The saturation field of the spin-(½, 1) XXZ two-leg ladder with biquadratic exchange

Each cell n ∈ ℤ has spins aₙ and bₙ of lengths ½ and 1 (ħ = 1), and

H = H₀ − h Sᶻ_total, with H₀ = Σₙ [−(aˣₙaˣₙ₊₁ + aʸₙaʸₙ₊₁) − (bˣₙbˣₙ₊₁ + bʸₙbʸₙ₊₁) − 2 (aᶻₙaᶻₙ₊₁ + bᶻₙbᶻₙ₊₁) + 0.5 [aˣₙbˣₙ + aʸₙbʸₙ + (bₙ·bₙ₊₁)²] + aᶻₙbᶻₙ].

Bracket h_sat, the least h at which the polarized state is a ground state.

Bounds, and their ratios to the one-magnon threshold h₁, are rounded outwards (lower ones down, upper ones up), but values after ≈ are rounded to the nearest. Those ratios and the excesses come from the printed numbers.

The polarized state has ⟨H₀⟩ = −2 × 1/4 − 2 × 1 + 1/2 + 0.5 × 1 = −1.5 per cell. A magnon (one spin lowered by a step) of momentum k costs an eigenvalue of h + T, where the Hermitian matrix T has

T_aa = 1 − cos k, T_bb = 3.5 − 2 cos k, T_ab = 0.25√2.

With u = cos k, det(h + T) = h² − 3uh + 4.5h + 2u² − 5.5u + 3.375. This is h² + 1.5h − 0.125 at k = 0 and h² + 7.5h + 10.875 at k = π. Over all k, the largest root in h occurs at k = 0. Below it a magnon lowers the energy, so h_sat ≥ h₁ = (−3 + √11)/4 ≈ 0.07916.

N magnons that change H₀ by E prove h_sat ≥ −E/N. A site named twice is lowered twice. On Bloch sums of the magnon pairs a₁a₂, a₁a₃, a₁a₄ and b₁a₂ with momentum 0, H₀ changes by [[0, −1, 0, 0.25√2], [−1, 2, −1, 0], [0, −1, 2, 0], [0.25√2, 0, 0, 4.5]], with lowest level at most −0.5009, so h_sat ≥ 0.2504, above h₁. Each row below limits the span from the first magnon to the last, in sites ordered a₁, b₁, a₂, …, which cramps the larger N.

N | greatest span | states | momentum | mean span | h_sat ≥ | above h₁?
2 | 48 | 97 | 0 | 2.8 | 0.29585 | yes
3 | 24 | 600 | 0 | 4.5 | 0.47843 | yes
4 | 12 | 644 | 0 | 6.4 | 0.60068 | yes
5 | 8 | 404 | 0 | 8.0 | 0.61866 | yes
6 | 6 | 144 | 0 | 6.0 | −0.57298 | no

The five magnons favour a₁a₂a₃a₄a₅ (98%) and b₁a₂a₃a₄a₅ (0.71%), with the rest spread over other configurations. A matrix-product state of bond dimension 16 has ⟨H₀⟩ ≤ −2.521270 and ⟨Sᶻ⟩ ≥ 0.499999 per cell, which gives h_sat ≥ (−1.5 + 2.521270)/(1.5 − 0.499999) ≥ 1.02126.

From above, H is the sum of the translates of

K = −(aˣ₁aˣ₂ + aʸ₁aʸ₂) − (bˣ₁bˣ₂ + bʸ₁bʸ₂) − 2 (aᶻ₁aᶻ₂ + bᶻ₁bᶻ₂) + (1/4) (aˣ₁bˣ₁ + aʸ₁bʸ₁ + aˣ₂bˣ₂ + aʸ₂bʸ₂) + (1/2) [aᶻ₁bᶻ₁ + aᶻ₂bᶻ₂ + (b₁·b₂)²] − h[(1/2) (aᶻ₁ + aᶻ₂ + bᶻ₁ + bᶻ₂)],

whose polarized state lies below all its states with 1, 2, 3 and 4 magnons beyond h ≈ 0.079, 1.0237, −0.103 and 0.512 respectively (no larger number needs more than the highest of these), so h_sat ≤ 1.0237. Longer runs of sites, and added terms that cancel between translates, give these upper bounds:

best cluster tried of each length | equal shares | best terms added | excess over 1.02126 | time
a₁…b₂ | 1.0237 | 1.0237 | 0.24% | 0.06 s
a₁…a₃ | 1.0231 | 1.02175 | 0.048% | 0.1 s
a₁…b₃ | 1.0240 | 1.02174 | 0.047% | 0.2 s
a₁…a₄ | 1.0232 | 1.02137 | 0.011% | 0.5 s

So 1.02126 ≤ h_sat ≤ 1.02137, which is 12.9 to 13.0 times h₁. The lower bound comes from the matrix-product state, and the upper from the row a₁…a₄, by separate certificates that are not printed.

With coupling g on (bₙ·bₙ₊₁)², and 2, 3 and 4 magnons kept within spans of only 32, 16 and 10 sites, which can understate or hide their binding:

g | h₁ | reached at | from 2 to 4 magnons | best upper bound on a₁…a₄
each of 0.25, 0.75, 1, 1.5 and 2 | (−3 + √11)/4 ≈ 0.0792 | k = 0 | 0.5989 (N = 4) | 1.0214